Closed walks for free fermions on a graph of twelve sites and 18 bonds

Each site has one fermion mode, and the number of particles is free. Enclose the lowest eigenvalue E₀ of
  (a) H = (−2c₁†c₂ − c₁†c₃ − 2c₁†c₄ − 2c₂†c₅ − 2c₃†c₄ − 2c₃†c₆ − c₄†c₇ − c₄†c₈ − 2c₅†c₇ − c₅†c₉ − 2c₆†c₁₀ − c₇†c₈ − 2c₇†c₉ − 2c₈†c₁₀ − 2c₈†c₁₁ − 2c₉†c₁₂ − c₁₀†c₁₁ − 2c₁₁†c₁₂ + h.c.)
  (b) H = (−c₁†c₂ + c₁†c₃ + c₁†c₄ − c₂†c₅ + c₃†c₄ − c₃†c₆ − c₄†c₇ − c₄†c₈ + c₅†c₇ + c₅†c₉ − c₆†c₁₀ − c₇†c₈ + c₇†c₉ + c₈†c₁₀ + c₈†c₁₁ − c₉†c₁₂ + c₁₀†c₁₁ − c₁₁†c₁₂ + h.c.)
  (c) H = (−c₁†c₂ − 2c₁†c₃ − 2c₁†c₄ − c₂†c₅ − 2c₃†c₄ − c₃†c₆ − c₄†c₇ − c₄†c₈ − 2c₅†c₇ − 2c₅†c₉ − c₆†c₁₀ − c₇†c₈ − 2c₇†c₉ − 2c₈†c₁₀ − 2c₈†c₁₁ − c₉†c₁₂ − 2c₁₀†c₁₁ − c₁₁†c₁₂ + h.c.) + c₁†c₁ + 2c₂†c₂ + c₃†c₃ + c₅†c₅ + 2c₆†c₆ + c₉†c₉ + c₁₀†c₁₀ + c₁₁†c₁₁ + 2c₁₂†c₁₂

Bounds, including intermediate ones, are rounded outwards (lower ones down, upper ones up). Percentages come from the rounded numbers as printed.

(a) Let T be the one-particle matrix. Filling its negative levels gives E₀ = (tr T − S)/2, with S = tr |T|. S is bounded through the traces of powers of T, which are sums over closed walks. Here tr T = 0. Applied to each site's unit vector, T, T² and T³ give
  site 1 (and 3, 5, 9, 10, 11, in another order): (0, −2, −1, −2, 0, 0, 0, 0, 0, 0, 0, 0), (9, 0, 4, 2, 4, 2, 2, 2, 0, 0, 0, 0), (−8, −26, −17, −30, −4, −8, −12, −4, −8, −8, −4, 0)
  site 2 (and 6, 12): (−2, 0, 0, 0, −2, 0, 0, 0, 0, 0, 0, 0), (0, 8, 2, 4, 0, 0, 4, 0, 2, 0, 0, 0), (−26, 0, −8, −8, −26, −4, −8, −8, −8, 0, 0, −4)
  site 4 (and 7, 8): (−2, 0, −2, 0, 0, 0, −1, −1, 0, 0, 0, 0), (2, 4, 2, 10, 2, 4, 1, 1, 2, 2, 2, 0), (−30, −8, −30, −10, −12, −8, −19, −19, −4, −12, −4, −8)
Their squared norms add up to tr T² = 6·9 + 3·8 + 3·10 = 108, tr T⁴ = 6·129 + 3·104 + 3·158 = 1560 and tr T⁶ = 6·2313 + 3·1704 + 3·3134 = 28392. By Hölder's inequality, √((tr T²)³/tr T⁴) ≤ S ≤ √(n tr T²) for n sites. That is √(108³/1560) ≤ S ≤ √(12·108), or 28.4166 ≤ S ≤ 36.

By the rows' sums of absolute values, every level has a size x between 0 and 6. Sum over the levels a polynomial that is nonnegative there, and whose only odd power is x:
  (2x − 5)²(6 − x)(x + 11) = −4x⁴ + 339x² − 1445x + 1650, so S ≤ (−4·1560 + 339·108 + 1650·12)/1445 ≤ 34.7212
  (x² − 7x + 11)²(x² + 14x + 60) = x⁶ − 65x⁴ + 2225x² − 7546x + 7260, so S ≤ (28392 − 65·1560 + 2225·108 + 7260·12)/7546 ≤ 33.7149
Finally, E₀ = −S/2.

Hence −16.8575 ≤ E₀ ≤ −14.2083, a gap of 19% of the upper bound's depth below the spectrum's mean (at 0). Numerically (uncertified) E₀ ≈ −16.4573, so the upper bound has 85% of the slack.

(b) Here tr T = 0. Applied to each site's unit vector, T, T² and T³ give
  site 1 (and 3, 5, 9, 10, 11): (0, −1, 1, 1, 0, 0, 0, 0, 0, 0, 0, 0), (3, 0, 1, 1, 1, −1, −1, −1, 0, 0, 0, 0), (2, −4, 5, 6, −1, −1, 1, 0, 0, 0, −1, 0)
  site 2 (and 6, 12): (−1, 0, 0, 0, −1, 0, 0, 0, 0, 0, 0, 0), (0, 2, −1, −1, 0, 0, −1, 0, −1, 0, 0, 0), (−4, 0, −1, 0, −4, 1, 0, 2, −1, 0, 0, 1)
  site 4 (and 7, 8): (1, 0, 1, 0, 0, 0, −1, −1, 0, 0, 0, 0), (1, −1, 1, 4, −1, −1, 1, 1, −1, −1, −1, 0), (6, 0, 6, 0, 1, 0, −7, −7, 0, 1, 0, 2)
So tr T² = 6·3 + 3·2 + 3·4 = 36, tr T⁴ = 6·15 + 3·8 + 3·26 = 192 and tr T⁶ = 6·85 + 3·40 + 3·176 = 1158. By Hölder's inequality, √(36³/192) ≤ S ≤ √(12·36), or 15.5884 ≤ S ≤ 20.7847.

Now x ≤ 4:
  (2x − 3)²(4 − x)(x + 7) = −4x⁴ + 139x² − 363x + 252, so S ≤ (−4·192 + 139·36 + 252·12)/363 = 20
  (2x² − 7x + 5)²(4x² + 28x + 59) = 16x⁶ − 272x⁴ + 2211x² − 3430x + 1475, so S ≤ (16·1158 − 272·192 + 2211·36 + 1475·12)/3430 = 6360/343 ≤ 18.5423
  x(2x − 5)²(4 − x)(36x² + 324x + 845) = −144x⁶ + 4504x⁴ − 56325x² + 84500x, so S ≥ (144·1158 − 4504·192 + 56325·36)/84500 ≥ 15.7359
Finally, E₀ = −S/2.

Hence −9.2712 ≤ E₀ ≤ −7.8679, a gap of 18% of the upper bound's depth below the spectrum's mean (at 0). Numerically E₀ ≈ −9.0968, so the upper bound has 88% of the slack.

(c) Here tr T = 12. Applied to each site's unit vector, T, T² and T³ give
  site 1 (and 3, 5, 9, 10, 11): (1, −1, −2, −2, 0, 0, 0, 0, 0, 0, 0, 0), (10, −3, 0, 2, 1, 2, 2, 2, 0, 0, 0, 0), (9, −17, −26, −24, 0, 4, −6, −4, −6, −6, −4, 0)
  site 2 (and 6, 12): (−1, 2, 0, 0, −1, 0, 0, 0, 0, 0, 0, 0), (−3, 6, 2, 2, −3, 0, 2, 0, 2, 0, 0, 0), (−17, 18, 4, 0, −17, −2, 0, −4, 4, 0, 0, −2)
  site 4 (and 7, 8): (−2, 0, −2, 0, 0, 0, −1, −1, 0, 0, 0, 0), (2, 2, 2, 10, 2, 2, 1, 1, 2, 2, 2, 0), (−24, 0, −24, −10, −6, 0, −19, −19, −4, −6, −4, −4)
So tr T² = 6·10 + 3·6 + 3·10 = 108, tr T⁴ = 6·126 + 3·70 + 3·134 = 1368 and tr T⁶ = 6·1778 + 3·958 + 3·2094 = 19824. By Hölder's inequality, √(108³/1368) ≤ S ≤ √(12·108), or 30.3453 ≤ S ≤ 36.

Now x ≤ 6:
  (x − 3)²(6 − x)(x + 12) = −x⁴ + 99x² − 486x + 648, so S ≤ (−1368 + 99·108 + 648·12)/486 = 950/27 ≤ 35.1852
  (x² − 6x + 8)²(x² + 12x + 44) = x⁶ − 48x⁴ + 1200x² − 3456x + 2816, so S ≤ (19824 − 48·1368 + 1200·108 + 2816·12)/3456 = 2449/72 ≤ 34.0139
Finally, E₀ = (12 − S)/2.

Hence −11.0070 ≤ E₀ ≤ −9.1726, a gap of 12% of the upper bound's depth below the spectrum's mean (at 6). Numerically E₀ ≈ −10.6423, so the upper bound has 80% of the slack.